Stacking of close-packed layers, with J₁, J₂, J₄ and K

An infinite stack of close-packed layers has each layer in position A, B or C, unlike the one below. Let σᵢ = +1 if the step to layer i is A→B, B→C or C→A, and −1 otherwise. The energy is the sum over i of w = −J₁σᵢ₋₁σᵢ − J₂σᵢ₋₂σᵢ − J₄σᵢ₋₄σᵢ − Kσᵢ₋₅σᵢ₋₄σᵢ₋₁σᵢ. Bound the least energy per layer, E₀, over all sequences, for (J₁, J₂, J₄, K) = (3, 1, −2, −1), (9, 8, −7, −6) and (−2, −1, −2, −1).

Call a layer h if its two neighbours have the same position, and c otherwise. Then σ changes sign exactly at the h layers, so the letters fix every term. A sequence is a walk v → v′ on 16 states, the last four symbols, and w(x) is the cost of appending x. For any function u, u(v′) − u(v) telescopes, so E₀ ≥ min [w + u(v′) − u(v)] over all steps. Any cycle's mean cost is an upper bound, and the best u reaches the minimum mean cycle.

For (3, 1, −2, −1), no step is cheaper than appending c to hchc, so E₀ ≥ −3 − 1 − 2 − 1 = −7. Let fₖ(v) = min [w + fₖ₋₁(v′)], with f₀ = 0, be the least cost of k steps from v.

v | w(c) | w(h) | f₁ | f₂ | f₃ | f₄
cccc | −1 | 1 | −1 | −2 | −7 | −12
ccch | −3 | 3 | −3 | −8 | −13 | −16
cchc | −5 | 5 | −5 | −10 | −13 | −14
cchh | 1 | −1 | −1 | −4 | −7 | −14
chcc | −5 | 5 | −5 | −8 | −9 | −10
chch | 1 | −1 | −1 | −6 | −11 | −14
chhc | −1 | 1 | −1 | −8 | −11 | −12
chhh | −3 | 3 | −3 | −6 | −13 | −16
hccc | −3 | 3 | −3 | −4 | −5 | −10
hcch | −5 | 5 | −5 | −10 | −15 | −18
hchc | −7 | 7 | −7 | −12 | −15 | −16
hchh | −1 | 1 | −1 | −2 | −9 | −12
hhcc | −7 | 7 | −7 | −10 | −11 | −12
hhch | −1 | 1 | −1 | −8 | −13 | −16
hhhc | −3 | 3 | −3 | −10 | −13 | −14
hhhh | −5 | 5 | −5 | −8 | −15 | −18

Cutting the walk into free pieces of k steps gives E₀ ≥ min fₖ/k = −7, −6, −5, −9/2. Karp's algorithm finds the cycle (cccch) = 10H, which gives E₀ ≤ −3, leaving gaps of 50%, 38%, 25%, 19%. Gaps are relative to the full range of the energy per layer, from the minimum to the maximum mean cycle, 8. Take u = min [fₖ + 3k] over k = 0 to 4. Then no excess Δ = w + u(v′) − u(v) + 3 is negative:

v | u | Δ(c) | Δ(h)
cccc | 0 | 2 | 0
ccch | −4 | 0 | 8
cchc | −4 | 0 | 10
cchh | −2 | 4 | 0
chcc | −2 | 0 | 4
chch | −2 | 0 | 4
chhc | −2 | 0 | 2
chhh | −4 | 0 | 4
hccc | 0 | 0 | 2
hcch | −6 | 0 | 12
hchc | −6 | 0 | 14
hchh | 0 | 0 | 0
hhcc | −4 | 0 | 8
hhch | −4 | 0 | 8
hhhc | −4 | 0 | 6
hhhh | −6 | 0 | 8

Δ vanishes along ccch → cchc → chcc → hccc → cccc → ccch, which repeats (cccch), the polytype 10H with layers ABCABCBACB, so E₀ = (3J₄ − 3J₁ − J₂ − K)/5 = −3. No other cycle ties. A cheapest fault, …(cccch) ccch (cccch)…, pays 2 on hccc → ccch. Now vary J₂ alone. As E₀ is concave, certificates at the crossings and limits (not shown) prove the whole table.

a ground state | E₀ | range
(ch) = 4H | 3 + J₂ | J₂ ≤ −19/2
(cchch) = 15R | (3J₂ − 4)/5 | −19/2 ≤ J₂ ≤ −9/2
(cch) = 6H | (J₂ − 6)/3 | −9/2 ≤ J₂ ≤ −3/2
(cccch) = 10H | (−14 − J₂)/5 | −3/2 ≤ J₂ ≤ 7/2
(c) = 3C | −J₂ | J₂ ≥ 7/2

For (9, 8, −7, −6), no step is cheaper than appending c to hchc, so E₀ ≥ −9 − 8 − 7 − 6 = −30.

v | w(c) | w(h) | f₁ | f₂ | f₃ | f₄ | f₅ | f₆
cccc | −4 | 4 | −4 | −8 | −16 | −34 | −50 | −54
ccch | −2 | 2 | −2 | −20 | −38 | −54 | −58 | −74
cchc | −18 | 18 | −18 | −36 | −52 | −56 | −60 | −68
cchh | 12 | −12 | −12 | −14 | −30 | −60 | −76 | −86
chcc | −18 | 18 | −18 | −34 | −38 | −42 | −50 | −68
chch | 12 | −12 | −12 | −18 | −36 | −52 | −62 | −76
chhc | −4 | 4 | −4 | −34 | −50 | −54 | −60 | −66
chhh | −2 | 2 | −2 | −18 | −48 | −64 | −74 | −78
hccc | −16 | 16 | −16 | −20 | −24 | −32 | −50 | −66
hcch | −14 | 14 | −14 | −32 | −50 | −66 | −70 | −74
hchc | −30 | 30 | −30 | −48 | −64 | −68 | −72 | −80
hchh | 0 | 0 | 0 | −4 | −34 | −50 | −64 | −74
hhcc | −30 | 30 | −30 | −46 | −50 | −54 | −62 | −80
hhch | 0 | 0 | 0 | −30 | −48 | −64 | −68 | −72
hhhc | −16 | 16 | −16 | −46 | −62 | −66 | −70 | −78
hhhh | −14 | 14 | −14 | −30 | −60 | −76 | −80 | −84

So E₀ ≥ min fₖ/k = −30, −24, −64/3, −19, −16, −43/3. Karp's algorithm finds the cycle (cccch) = 10H, which gives E₀ ≤ −10, leaving gaps of 65%, 45%, 37%, 29%, 19%, 14%. Gaps are relative to the full range, 31. Take u = min [fₖ + 10k] over k = 0 to 6. Then no excess Δ = w + u(v′) − u(v) + 10 is negative:

v | u | Δ(c) | Δ(h)
cccc | 0 | 6 | 0
ccch | −14 | 0 | 0
cchc | −22 | 0 | 34
cchh | −26 | 28 | 0
chcc | −14 | 0 | 16
chch | −16 | 4 | 0
chhc | −20 | 0 | 10
chhh | −24 | 0 | 0
hccc | −6 | 0 | 18
hcch | −26 | 0 | 24
hchc | −34 | 0 | 58
hchh | −14 | 4 | 0
hhcc | −26 | 0 | 40
hhch | −24 | 0 | 20
hhhc | −32 | 0 | 34
hhhh | −36 | 0 | 24

Δ vanishes along ccch → cchc → chcc → hccc → cccc → ccch, which repeats (cccch), the polytype 10H with layers ABCABCBACB, so E₀ = (3J₄ − 3J₁ − J₂ − K)/5 = −10. Other cycles, such as (cccchhh) = 14H and (cccchhhh) = 24R, have no excess either. In all, 12 steps on 10 states lie on such cycles. The largest eigenvalue of their adjacency matrix is the root 1.1831 of x⁶ − x⁴ + x² − x − 1, whose logarithm, 0.168, is the residual entropy per layer. Now vary J₂ alone.

a ground state | E₀ | range
(ch) = 4H | 13 + J₂ | J₂ ≤ −85/2
(cchch) = 15R | (3J₂ − 20)/5 | −85/2 ≤ J₂ ≤ −20
(cchchhch) = 8H | (J₂ − 12)/2 | −20 ≤ J₂ ≤ −8
(cch) = 6H | (J₂ − 22)/3 | −8 ≤ J₂ ≤ −2
(cccch) = 10H | (−42 − J₂)/5 | −2 ≤ J₂ ≤ 8
(cccchhhh) = 24R | (−12 − J₂)/2 | 8 ≤ J₂ ≤ 20
(c) = 3C | 4 − J₂ | J₂ ≥ 20

For (−2, −1, −2, −1), no step is cheaper than appending h to cccc, so E₀ ≥ −2 − 1 − 2 − 1 = −6.

v | w(c) | w(h) | f₁ | f₂ | f₃ | f₄
cccc | 6 | −6 | −6 | −6 | −10 | −12
ccch | 0 | 0 | 0 | −4 | −6 | −8
cchc | 2 | −2 | −2 | −6 | −8 | −10
cchh | 4 | −4 | −4 | −4 | −8 | −10
chcc | 2 | −2 | −2 | −4 | −6 | −10
chch | 4 | −4 | −4 | −6 | −8 | −10
chhc | 6 | −6 | −6 | −8 | −10 | −12
chhh | 0 | 0 | 0 | −4 | −6 | −8
hccc | 4 | −4 | −4 | −4 | −8 | −10
hcch | −2 | 2 | −2 | −4 | −8 | −10
hchc | 0 | 0 | 0 | −4 | −6 | −8
hchh | 2 | −2 | −2 | −4 | −6 | −8
hhcc | 0 | 0 | 0 | −4 | −4 | −8
hhch | 2 | −2 | −2 | −4 | −6 | −8
hhhc | 4 | −4 | −4 | −6 | −8 | −10
hhhh | −2 | 2 | −2 | −6 | −8 | −10

So E₀ ≥ min fₖ/k = −6, −4, −10/3, −3. Karp's algorithm finds the cycle (chh) = 9R, which gives E₀ ≤ −2, leaving gaps of 50%, 25%, 17%, 13%. Gaps are relative to the full range, 8. Take u = min [fₖ + 2k] over k = 0 to 4. Then no excess Δ = w + u(v′) − u(v) + 2 is negative:

v | u | Δ(c) | Δ(h)
cccc | −4 | 8 | 0
ccch | 0 | 0 | 0
cchc | −2 | 4 | 0
cchh | −2 | 4 | 0
chcc | −2 | 4 | 0
chch | −2 | 8 | 0
chhc | −4 | 12 | 0
chhh | 0 | 0 | 0
hccc | −2 | 4 | 0
hcch | −2 | 0 | 4
hchc | 0 | 0 | 0
hchh | 0 | 0 | 0
hhcc | 0 | 0 | 0
hhch | 0 | 4 | 0
hhhc | −2 | 8 | 0
hhhh | −2 | 0 | 4

Δ vanishes along hchh → chhc → hhch → hchh, which repeats (chh), the polytype 9R with layers ABCBCACAB, so E₀ = (J₁ + J₂ + J₄ + K)/3 = −2. Other cycles, such as (chhh) = 8H and (chhhh) = 15R, have no excess either. In all, 8 steps on 6 states lie on such cycles. The largest eigenvalue of their adjacency matrix is the root 1.3247 of x³ − x − 1, whose logarithm, 0.281, is the residual entropy per layer. Now vary J₂ alone.

a ground state | E₀ | range
(ch) = 4H | 3 + J₂ | J₂ ≤ −9
(chchh) = 10H | (3J₂ − 3)/5 | −9 ≤ J₂ ≤ −4
(chh) = 9R | (J₂ − 5)/3 | −4 ≤ J₂ ≤ −1
(chhhh) = 15R | (−11 − J₂)/5 | −1 ≤ J₂ ≤ 4
(h) = 2H | 1 − J₂ | J₂ ≥ 4